Anharmonic zero-point energy of GaCl₂

In dimensionless normal coordinates q ∈ ℝ³, without rotational and Coriolis terms, model GaCl₂ by H = Σωᵢ(pᵢ² + qᵢ²)/2 + V₃ + V₄ + 0.005Σqᵢ⁶, with pᵢ = −i∂ᵢ. In cm⁻¹, ω₁ = 399 (Ga–Cl stretch), ω₂ = 350 (Ga–Cl stretch) and ω₃ = 110 (bend), and

V₃ = −41q₁²q₂ − 11q₂³ − 7q₂²q₃ + 6.9q₂q₃² − 1.7q₃³,
V₄ = 0.62q₁⁴ + 3.2q₁²q₂² − 1.9q₁²q₃² + 0.33q₂⁴ − 1.1q₂²q₃² + 0.069q₃⁴.

These are the leading terms, rounded, of a fit to B3LYP/def2-TZVPP gradients, and the sextic wall is added by hand. Bound the lowest eigenvalue E. All claims are about this model, not about experiment.

Bounds, including any figure marked "at least", are rounded outwards (lower ones down, upper ones up), and the threshold for t is rounded up. Widths and percentages come from the printed numbers.

The wall is needed. Without it, the potential along q = t(0, 1, 1) is 230t² − 12.8t³ − 0.701t⁴, negative beyond t = 11.2, so a wave packet moved out there has arbitrarily low energy.

The harmonic ground state has energy 429.5, plus ¾(0.62 + 0.33 + 0.069) + ¼(3.2 − 1.9 − 1.1) = 0.81425 from V₄ and 0.028125 from the wall. So E ≤ 430.342375. At second order, V₃'s mean slopes lower this by 33.55²/700 + 6.05²/220 = 1.774, and its three-quantum states by 0.495 (0.366 from q₁²q₂). The result, 428.073, is no bound.

For polynomials Wᵢ(q), ‖(∂ᵢ + Wᵢ)ψ‖² ≥ 0 says that pᵢ² ≥ ∂ᵢWᵢ − Wᵢ². So E ≥ L if the potential plus Σωᵢ(∂ᵢWᵢ − Wᵢ²)/2 − L is a sum of squares. A semidefinite program finds W and Gram matrices of sizes 13 and 7, which are then made exact and checked. The slack is the distance from L to the best upper bound, 428.078, relative to the 2.26 by which the harmonic state lies above that.

terms in Wᵢ | coefficients | L | slack | time
linear | 7 | 266.5 | 7150% | 100 ms
linear, and qᵢ², qᵢ³ | 12 | 385.5 | 1880% | 100 ms
any quadratic (without qᵢ³) | 17 | 405.3 | 1010% | 100 ms
cubic in qᵢ and one other mode | 30 | 427.91 | 7.4% | 100 ms
any cubic | 33 | 427.92 | 7.0% | 100 ms

Ritz's method gives E ≤ 428.572 with up to 2 quanta (10 states), 428.080 with up to 4 quanta (35 states) and 428.078 with up to 6 quanta (84 states). Up to 14 quanta change none of these digits.

The last certificate's largest terms are

W₁ ≈ 0.999q₁ − 0.071q₁q₂ + 0.003q₁q₃ − 0.002q₁q₃² + 0.002q₁q₂²
W₂ ≈ 0.999q₂ − 0.068 − 0.036q₁² − 0.031q₂² − 0.014q₂q₃
W₃ ≈ 0.996q₃ − 0.033 + 0.025q₂q₃ − 0.019q₂² − 0.015q₃²

To first order, −41q₁²q₂ calls for 2·(−41)/1148 = −0.071 as the coefficient of q₁q₂ in W₁; the optimum has −0.071. The dual program is a relaxation: it minimizes the energy over moments of q that obey just these inequalities. The next table gives the fall in L when one Wᵢ alone is kept linear, and uncertified moments for linear W / cubic W / the best Ritz state.

mode | loss | ⟨q⟩ | ⟨q²⟩ | ⟨q⁴⟩
1 (399) | 54 | 0 | 0.787 / 0.505 / 0.504 | 60.48 / 0.64 / 0.76
2 (350) | 27 | 0.042 / 0.096 / 0.096 | 0.838 / 0.514 / 0.514 | 42.02 / 0.70 / 0.80
3 (110) | 2.7 | 0.141 / 0.057 / 0.057 | 1.508 / 0.508 / 0.508 | 125.40 / 0.78 / 0.78

Of the first row's slack, the second row (one-mode terms) removes 74%, and the fourth (those and pairs of modes) 99.90%. For this model of GaCl₂, 427.92 ≤ E ≤ 428.078, a width of 0.037% of E. The harmonic value 429.5 is too high by at least 1.4, and the second-order one is not excluded. With the wall raised from 0.005, the same methods give [428.03, 428.14] (width 0.11) at 0.015 and [428.19, 428.35] (width 0.16) at 0.05.

Gaps and ratios use the printed bounds unless stated. Intermediate decimals and uncertified values are each rounded from full precision. The final lower bound is the row 'any cubic', and needs its whole certificate, not just the terms printed.